Sums of squares for a spin-½ chain with XXZ, XYY and ZZ terms

Each site n ∈ ℤ has a spin ½, with Pauli matrices Xₙ, Yₙ, Zₙ, and

H = Σₙ [XₙXₙ₊₁Zₙ₊₂ − XₙYₙ₊₁Yₙ₊₂ − 0.5 ZₙZₙ₊₁].

Bound the ground-state energy per site, e, by writing H as a constant plus squares.

Bounds are rounded outwards (lower ones down, upper ones up), but values after ≈ are rounded to the nearest. Gaps come from the printed numbers.

Term by term, e ≥ −2.5. Anticommuting terms do better, with a term shared among its translates where that helps: (0.5X₁X₂Z₃ − 0.5Z₂Z₃ + 0.5X₃X₄Z₅)² = 0.75 and (−(1/3)X₁Y₂Y₃ − (1/3)X₂Y₃Y₄ − (1/3)X₃Y₄Y₅)² = 1/3, so e ≥ −√0.75 − √(1/3) ≥ −1.444.

A square A†A has a nonnegative mean, and a Pauli string's lies in [−1, 1]. Write ≃ for equality once summed over translates.
A = 12 − 3Z₂Z₃ + 6X₁X₂Z₃ + 2X₂X₃Z₄ − 3X₂Y₃Y₄ + X₃X₄Z₅ − 6X₃Y₄Y₅ has A†A = 239 − 72Z₂Z₃ − 12Z₃X₄ − 12Z₄X₅ + 144X₁X₂Z₃ + 48X₂X₃Z₄ − 72X₂Y₃Y₄ + 18Y₂X₃Y₄ + 12Y₂Y₃Z₄ + 24X₃X₄Z₅ − 144X₃Y₄Y₅ + 6X₂Z₃Z₄Z₅ ≃ 239 − 24Z₁X₂ − 72Z₁Z₂ + 216X₁X₂Z₃ − 216X₁Y₂Y₃ + 18Y₁X₂Y₃ + 12Y₁Y₂Z₃ + 6X₁Z₂Z₃Z₄.
B = 4X₂Z₃ − 6Z₂Z₃ + 6Z₁Z₃ − 2X₂X₃Z₄ + 3X₂Y₃Y₄ + 2X₃X₄Z₅ + X₃Y₄Y₅ has B†B = 106 + 48Z₁X₂ − 72Z₁Z₂ − 12Z₃X₄ + 4Z₄X₅ − 36Y₂X₃Y₄ − 24Y₂Y₃Z₄ − 12X₂Z₃Z₄Z₅ ≃ 106 + 40Z₁X₂ − 72Z₁Z₂ − 36Y₁X₂Y₃ − 24Y₁Y₂Z₃ − 12X₁Z₂Z₃Z₄.
The summand of H is then ≃ (1/216) A†A + (1/432) B†B − 73/54 + (1/54) Z₁X₂, so e ≥ −73/54 − 1/54 = −37/27 ≈ −1.3704.

Matrix-product states of bond dimension χ give e ≤ −0.966 (χ = 2), −1.074 (χ = 4), −1.095 (χ = 8) and −1.098 (χ = 16 to 32). From its unrounded means, the best has ⟨A†A⟩ = 39.3 and ⟨B†B⟩ = 33.8. With their weights these contribute 0.182 + 0.078 = 0.260 to its excess of about 0.272 over −37/27, and the leftover strings the rest. The best product state found has −0.610, which puts the correlation energy at about 0.488. Gaps to −1.098 below are fractions of that.

A semidefinite program finds the best squares built from all strings, of limited length, in a window of sites, with leftover terms of H bounded by their size:

most factors | most sites spanned | window | strings | e ≥ | gap | time
1 | 1 | 4 | 13 | −2.5 | 287% | 0.01 s
1 | 1 | 12 | 37 | −2.5 | 287% | 0.02 s
2 | 2 | 4 | 40 | −1.503 | 83% | 0.02 s
2 | 2 | 10 | 112 | −1.403 | 63% | 0.3 s
2 | 3 | 6 | 100 | −1.315 | 44% | 0.2 s
3 | 3 | 4 | 112 | −1.409 | 64% | 0.1 s
3 | 3 | 6 | 208 | −1.209 | 23% | 2 s
2 | 3 | 10 | 184 | −1.284 | 38% | 2 s

So −1.209 ≤ e ≤ −1.098. The lower bound comes from the row (3, 3, 6), by a separate certificate that is not printed. The row (2, 3, 6) falls from −1.315 to −1.386 when the squares may not use XₙZₙ₊₁ anywhere, −1.370 without XₙYₙ₊₁, −1.369 without Xₙ, −1.36101 without Yₙ, −1.333 without XₙZₙ₊₂, −1.327 without YₙZₙ₊₁, −1.323 without XₙXₙ₊₁ and −1.321 without ZₙYₙ₊₁. Other strings, which it uses no more than these, were not tested.

uncertified mean | best row's optimum | trial state
XₙXₙ₊₁Zₙ₊₂ | −0.450 | −0.413
XₙYₙ₊₁Yₙ₊₂ | 0.517 | 0.439
ZₙZₙ₊₁ | 0.484 | 0.493
ZₙXₙ₊₁ | −0.443 | −0.372
YₙXₙ₊₁Yₙ₊₂ | 0.316 | 0.299
YₙYₙ₊₁Zₙ₊₂ | 0.359 | 0.347
XₙZₙ₊₁Zₙ₊₂Zₙ₊₃ | 0.269 | 0.230